The mixture A₅B in a three-dimensional trap, with Gaussian forces

Five bosons A of mass 3 and one particle B of mass 1 move in ℝ³, each with p²/2m + ½mx² (ħ = ω = 1). A pair at distance r has V = −2 exp(−r²) for AA and V = −4 exp(−r²) for AB. E is the ground-state energy.

Bounds, including those on the pairs' levels, are rounded outwards (lower ones down, upper ones up). The gap and percentages come from the printed numbers.

The total mass is 15 + 1 = 16. Post's identity makes H − 3/2 a sum of pair terms ½wp² + ½kr² + V, with k = mm′/16 and w = (m + m′)²/(16mm′). Bazley's projection certifies their levels.
pair | number | k | w | √(wk) | first order | level ≥
AA | 10 | 9/16 | 1/4 | 0.3750 | 0.5625 − 0.9295 | −0.6024
AB | 5 | 3/16 | 1/3 | 0.2500 | 0.3750 − 1.1223 | −1.8390
So E ≥ 1.5 − 10 × 0.6024 − 5 × 1.8390 = −13.7190.

The internal kinetic energy of A₅ can be reshared, since any normalized mix of pᵢ − P/N, pⱼ − P′/N′ and two species' relative momentum is conjugate to r, with P and P′ their total momenta. A share s from N bosons of total mass M gives like pairs w = 4s/M, and n unlike pairs √w = Σ√(s(N − 1)²/Mn) + √((M + M′)²/16MM′n). A gives 0.78 (was 15/16) to AA and 0.22 (was 1/16) to AB (0.22 s to optimize).
pair | w, rounded down | √(wk) | first order | level ≥
AA | 0.78 × 4/15 ≥ 0.20800 | 0.34205 | 0.5131 − 0.9808 | −0.7092
AB | [√(0.22 × 16/75) + √(16/75)]² ≥ 0.46039 | 0.2938 | 0.4407 − 0.9726 | −1.5283
Now E ≥ 1.5 − 10 × 0.7092 − 5 × 1.5283 = −13.2335.

From above take exp(−½Σar²), with a = 1.3 for AA and 0.87 for AB. A pair has ⟨r²⟩ = (3/2)R and ⟨exp(−r²)⟩ = (1 + R)^(−3/2), where R is its resistance in a network of conductances a. Modes within A have stiffness 5 × 1.3 + 1 × 0.87 = 7.37. Energies are rounded up.
pair | R | (3/4)a(1/m + 1/m′) | (3/4)kR | ⟨V⟩ | all such pairs
AA | 2/7.37 ≈ 0.2714 | 0.6500 | 0.1145 | −1.3951 | −6.3060
AB | (4/5)/7.37 + 1/4.350 ≈ 0.33843 | 0.8700 | 0.0476 | −2.5832 | −8.3280
With the centre of mass, E ≤ −13.1340.

So −13.2335 ≤ E ≤ −13.1340. The gap 0.0995 is 0.37% of the trial state's Σ|⟨V⟩| = 26.9, and resharing closed 83% of Post's. Gaussians of the unrounded widths overshoot the reshared levels by totals of 0.0346 for AA and 0.0648 for AB, leaving 0.0001 for the trial state's extra kinetic energy and rounding. Without the trap this state has internal energy −16.017 or less, so some of the atoms bind by themselves.

Changing only AB gives:
V for AB | A's share to AB | Post | reshared | upper
4 exp(−r²) | 0.01 | −0.690 | −0.545 | 0.700
−2 exp(−r²) | 0.11 | −7.210 | −7.151 | −7.055
−8 exp(−r²) | 0.39 | −28.693 | −26.985 | −26.894